The order of the low levels of He₂H₂⁴⁺ (line with spacings R, 2R/3 and R, R = 1.5 bohr)

Two electrons move in the continuum around fixed nuclei: He(1), H(1), He(2) and H(2) lie on a line in that order, with spacings R, 2R/3 and R, where R = 1.5. In atomic units Ĥ = h₁ + h₂ + 1/r₁₂, with h = −∇²/2 − 2/r_He(1) − 1/r_H(1) − 2/r_He(2) − 1/r_H(2). Energies omit the nuclear repulsion, 2/1 + 2·2/1.5 + 1/2.5 + 4/2.5 + 2/4 ≈ 7.167. The point group is C∞v, of whose rotations about the z axis only multiples of 45° are used to sort the states. Levels are numbered 1¹Σ⁺, 2¹Σ⁺, … in each sector. How much of their order can be proved?

Bounds are rounded outwards (lower ones down, upper ones up). Gaps come from the printed numbers.

The states of h below −1.25 are counted by the eigenvalues above 1 of its Birman–Schwinger kernel. Expanding that in 1540 Sturmians, with a bound on the rest, shows that eigenvalue number 16 is at most 0.972, so there are only 15: 7×σ + 3×π + δ. Gaussian orbitals |i⟩ approximate those, and 3×π + 5×σ + δ more allow for correlation. Bounds on their residuals prove h ≥ Σ eᵢ|i⟩⟨i| − 1.25(1 − P), where P projects on all 28. These are the main ones used below, with their radius about the centre of charge, their mean inverse distance from each kind of centre (which shows where they sit) and their e:

orbital | √⟨r²⟩ | ⟨1/r_He(1)⟩ | ⟨1/r_H(1)⟩ | ⟨1/r_He(2)⟩ | ⟨1/r_H(2)⟩ | e
1σ | 1.01 | 0.49 | 1.19 | 1.91 | 0.59 | −4.533
2σ | 1.73 | 1.80 | 0.77 | 0.61 | 0.32 | −3.775
3σ | 1.74 | 0.74 | 1.01 | 0.83 | 0.77 | −2.754
1π | 1.74 | 0.48 | 0.71 | 0.70 | 0.43 | −2.319
4σ | 2.2 | 0.49 | 0.61 | 0.89 | 0.84 | −2.162

Without repulsion a configuration has its bare energy, the sum of its e. A state with an electron outside P is only known to lie above −4.533 − 1.25 = −5.783, a ceiling on every bound from these orbitals. Bazley's projection restores part of the repulsion: by Cauchy–Schwarz, 1/r₁₂ is at least the operator that is (Q r₁₂ Q)⁻¹ on a set Q of configurations and 0 elsewhere, so that replacement lowers every level. Here Q holds all 784 products, and the true Ĥ in the same space gives upper bounds (25 s). Each gap is relative to the level's distance below the one-electron ion at −4.532.

level | leading configuration (uncertified) | its bare energy | lower | upper | gap
1¹Σ⁺ | (1σ)² 73% | −4.533 − 4.533 = −9.066 | −8.101 | −8.058 | 1.2%
1³Σ⁺ | 1σ 2σ 99% | −4.533 − 3.775 = −8.308 | −7.843 | −7.836 | 0.21%
2¹Σ⁺ | 1σ 2σ 70% | −4.533 − 3.775 = −8.308 | −7.651 | −7.597 | 1.8%
2³Σ⁺ | 1σ 3σ 97% | −4.533 − 2.754 = −7.287 | −6.688 | −6.672 | 0.75%
3¹Σ⁺ | (2σ)² 68% | −3.775 − 3.775 = −7.550 | −6.660 | −6.605 | 2.7%
4¹Σ⁺ | 1σ 3σ 72% | −4.533 − 2.754 = −7.287 | −6.507 | −6.451 | 2.9%
1³Π | 1σ 1π 95% | −4.533 − 2.319 = −6.852 | −6.292 | −6.280 | 0.69%
1¹Π | 1σ 1π 89% | −4.533 − 2.319 = −6.852 | −6.225 | −6.204 | 1.3%
3³Σ⁺ | 1σ 4σ 90% | −4.533 − 2.162 = −6.695 | −6.177 | −6.155 | 1.4%
5¹Σ⁺ | 1σ 4σ 62% | −4.533 − 2.162 = −6.695 | −6.079 | −6.008 | 4.8%
4³Σ⁺ | 2σ 3σ 87% | −3.775 − 2.754 = −6.529 | −6.070 | −6.057 | 0.85%

The same calculation puts every other level at −5.918 or above, so exactly 5·1 + 1·2 + 4·3 + 1·6 = 25 states lie lower, counting each level's spin and spatial degeneracy. The proved order is 1¹Σ⁺ < 1³Σ⁺ < 2¹Σ⁺ < 2³Σ⁺ < 3¹Σ⁺ < 4¹Σ⁺ < 1³Π < 1¹Π < 3³Σ⁺ < {5¹Σ⁺, 4³Σ⁺}, with overlapping enclosures in braces. Repulsion puts 2³Σ⁺ below 3¹Σ⁺, although 1σ 3σ starts 0.263 above (2σ)².

Separate Temple–Lehmann bounds with correlated Gaussians narrow 1¹Σ⁺ to [−8.062615, −8.062269], 1³Σ⁺ to [−7.8371775, −7.8371143] and 1³Π to [−6.283233, −6.282332].

Where one configuration makes up at least half of both a triplet and a singlet of the same symmetry, the best of these enclosures test Hund's rule. The means are those of the pure configuration in each spin:

configuration | levels | ⟨r₁₂⟩ | ⟨1/r₁₂⟩ | singlet − triplet | lower level
1σ 2σ | 1³Σ⁺, 2¹Σ⁺ | 2.31, 2.01 | 0.484, 0.682 | [0.1861143, 0.2401775] | triplet
1σ 3σ | 2³Σ⁺, 4¹Σ⁺ | 1.86, 1.63 | 0.638, 0.887 | [0.165, 0.237] | triplet
1σ 1π | 1³Π, 1¹Π | 1.93, 1.75 | 0.608, 0.744 | [0.057332, 0.079233] | triplet
1σ 4σ | 3³Σ⁺, 5¹Σ⁺ | 2.11, 2.04 | 0.560, 0.746 | [0.076, 0.169] | triplet